Weighted cluster bounds for the Hubbard model on the body-centred cubic lattice at n = 3/8

Spin-½ electrons move on an infinite three-dimensional lattice. The bond vectors, in the lattice basis, are (1,0,0), (0,1,0), (0,0,1), (1,1,1). Each site has eight bonds.

  H = −Σ_bonds t T_ij + Σ_sites U d_i,

with T_ij = Σ_σ (c†_iσ c_jσ + h.c.), n_i = n_i↑ + n_i↓ and d_i = n_i↑ n_i↓. Here t = 1 and U = 2. There are n = 3/8 electrons per site, and e is the ground-state energy per site. How well do clusters of 2 to 9 sites, and stars, bound e from below?

Bounds are rounded outwards (lower ones down, upper ones up), and levels are rounded down unless marked “about”. Unless stated otherwise, gaps and percentages come from the printed numbers.

Single bonds. Sharing each site's terms equally among its bonds writes H as a sum of two-site operators h.
  4 per cell: h = −T_12 + 0.25(d_1 + d_2). Its covalent and even ionic singlets form [[0, −2], [−2, 0.25]]. With N = 0 to 4 electrons the lowest levels are 0, −1, 0.125 − 0.125√257 ≥ −1.8790, −0.75 and 0.5.
A bond holds N = 3/4 on average, and the cheapest mixture has N = 0 and 1, with weights 1/4 and 3/4, so e ≥ 4 × [1/4 × (0) + 3/4 × (−1)] = −3.0000.

Stars. Give each site its own terms, with μ = −2, and half of each of its bonds. Its neighbours then enter through a single orbital 2, with hopping ½√(Σt²).
  Σt² = 8 × 1², so h = −√2 T_12 + 2 d_1 + 2 n_1, with lowest levels 0, 1 − √3 ≥ −0.7321, −1.3993, 4 − √6 ≥ 1.5505 and 6 for N = 0 to 4.
So e ≥ −1.3993 − 2 × 0.375 = −2.1493.

Upper bounds come from trial states. Uncorrelated sites, filled at random so as to minimize just the on-site terms, have energy 0. A Hartree–Fock state with no appreciable local spins and about equal densities on all sites gives e ≤ −1.4945. Separate rods holding 7/12 of the bonds, in matrix-product states of bond dimension 50, give e ≤ −1.1071. A gap is the distance from a lower bound to −1.4945, relative to the energy 1.4945 gained over the uncorrelated sites.

Anderson's clusters. Averaging a ground state over the lattice's symmetries keeps its energy and gives equivalent terms equal means. So if a cluster operator h has the same total coefficient, for each type of term, as one cell of H − μ Σ n_i, then e − 0.375μ = ⟨h⟩, which is at least the lowest level λ of h over all sectors of particle number and Sᶻ. Each bound has its own best μ, and a cluster's means refer to a mixture of the lowest states of h with the right density. The table gives the lower bound on e when each total is shared equally, and when the shares are optimized. Sites are named by position, so 100 is the site at (1,0,0).
row | sites | shape | bonds | largest sector | equal weights | optimized | gap | seconds
(a) | 000 001 011 | path | 2 | 9 | −3.1524 | −2.9741 | 99% | <0.1
(b) | 000 001 011 111 | 4-ring | 4 | 36 | −2.9422 | −2.9422 | 97% | <0.1
(c) | 000 001 010 111 | star | 3 | 36 | −3.3852 | −2.9422 | 97% | <0.1
(d) | 000 001 010 011 111 | three 4-rings | 6 | 100 | −2.9948 | −2.9358 | 96% | <0.1
(e) | 000 001 011 101 112 | star | 4 | 100 | −3.6463 | −2.9355 | 96% | <0.1
(f) | 000 001 011 101 111 112 | six 4-rings | 8 | 400 | −2.7620 | −2.6756 | 79% | 0.2
(g) | 000 011 101 110 111 222 | star | 5 | 400 | −3.4753 | −2.7289 | 83% | 0.2
(h) | 000 001 010 011 101 111 112 | eight 4-rings | 10 | 1225 | −2.5908 | −2.5445 | 70% | 0.7
(i) | 000 011 101 111 121 211 222 | star | 6 | 1225 | −3.1733 | −2.4874 | 66% | 0.8
(j) | 000 001 010 011 100 101 110 111 | twelve 4-rings | 13 | 4900 | −2.2860 | −2.2544 | 51% | 3
(k) | 000 011 101 110 111 112 121 211 | star | 7 | 4900 | −2.9395 | −2.2998 | 54% | 4
(l) | 000 011 101 110 111 112 121 211 222 | star | 8 | 15876 | −2.7515 | −2.1487 | 44% | 45
With equal weights (c), (d), (e), (g), (i), (k) and (l) each lose to some smaller cluster. Optimized, (j) with 8 sites beats every equal-weight row. At equal size, optimized (e) beats (d) and (i) beats (h) despite having fewer bonds.

Number the sites as listed, from 1. Row (a) has bonds 12 23. Its optimized weights, at μ = −7.38, round to
  h = −4(T_12 + T_23)/2 + 1.06(d_1 + d_3)/2 + 0.94 d_2 + 3.61(n_1 + n_3)/2 + 3.77 n_2.
With 0, 1, 2, … electrons the lowest levels are about 0.00, −0.207, −0.205, 1.78, 4.03, 10.17, 16.76. The proved minimum gives e ≥ −0.2068 − 7.38 × 0.375 = −2.9743. A separate certificate, not shown, has less rounded coefficients, and its own minimum over all particle numbers gives −2.9741.

Row (d) has bonds 12 13 15 24 34 45. Its optimized weights, at μ = −7.63, round to
  h = −4(T_12 + T_13 + T_15 + T_24 + T_34 + T_45)/6 + 1.05(d_1 + d_4)/2 + 0.95(d_2 + d_3 + d_5)/3 + 3.81(n_1 + n_4)/2 + 3.82(n_2 + n_3 + n_5)/3.
The levels are about 0.00, −0.074, −0.075, 1.26, 2.60, 4.14, 5.69, 7.70, 9.97, 13.56, 17.26. The proved minimum gives e ≥ −0.0746 − 7.63 × 0.375 ≥ −2.9359. Keeping more decimals of the minimum gives −2.9358.

Row (f) has bonds 12 15 23 24 26 35 45 56. Its optimized weights, at μ = −1.16, round to
  h = −4(T_12 + T_15 + T_23 + T_24 + T_26 + T_35 + T_45 + T_56)/8 + 0.82(d_1 + d_3 + d_4 + d_6)/4 + 1.18(d_2 + d_5)/2 − 0.11(n_1 + n_3 + n_4 + n_6)/4 + 1.27(n_2 + n_5)/2.
The levels are about 0.00, −1.15, −2.241, −2.239, −2.239, −2.228, −2.07, −1.91, −1.76, −1.01, 0.02, 2.11, 4.32. The proved minimum gives e ≥ −2.2408 − 1.16 × 0.375 = −2.6758. A separate certificate with less rounded coefficients gives −2.6756.

Row (j) has bonds 12 13 15 18 24 26 34 37 48 56 57 68 78. In its certificate, at μ = −2.08, h is the sum over rows of the coefficient times the average of the operators.
operators | equal share | mean at equal shares (uncertified) | optimized coefficient, rounded
T_ij, total −4:
  T_12, T_13, T_15, T_48, T_68, T_78 | 6/13 | 0.55 | −2.11
  T_18 | 1/13 | 0.72 | −0.14
  T_24, T_26, T_34, T_37, T_56, T_57 | 6/13 | 0.59 | −1.75
d_i, total 2:
  d_1, d_8 | 1/4 | 0.03 | 0.95
  d_2, d_3, d_4, d_5, d_6, d_7 | 3/4 | 0.02 | 1.05
n_i, total 2.08:
  n_1, n_8 | 1/4 | 0.36 | 0.44
  n_2, n_3, n_4, n_5, n_6, n_7 | 3/4 | 0.38 | 1.64
The levels are about 0.00, −0.75, −1.474, −1.474, −1.474, −1.469, −1.40, −1.34, −1.21, −0.56, 0.10, 0.81, 1.53, 2.26, 3.10, 4.61, 6.16. The proved minimum gives e ≥ −1.4745 − 2.08 × 0.375 = −2.2545. A separate certificate with less rounded coefficients gives −2.2544. Equal weights let ⟨T_18⟩ exceed ⟨T_12⟩ by 0.17, and the optimum brings both to about 0.58.

Reweighting (j) gains 0.0316, or 4.0% of its gap at equal weights. By the unrounded bounds of separate runs, reweighting only T_ij gives 96% of that gain, only d_i gives 2% and only n_i gives 1%. Reweighting all but T_ij gives 9%, all but d_i gives 97% and all but n_i gives 99%.

The gap 0.7599 of (j) splits among the terms of H by the difference of their uncertified means:
term | coefficient per site | mean in the bound | in the best trial state | part of the gap
T_ij | −4 | 0.576 | 0.391 | 0.740
d_i | 2 | 0.025 | 0.035 | 0.020

Result: −2.1487 ≤ e ≤ −1.4945, a gap of 44%. The lower bound comes from row (l), by a separate certificate that is not shown.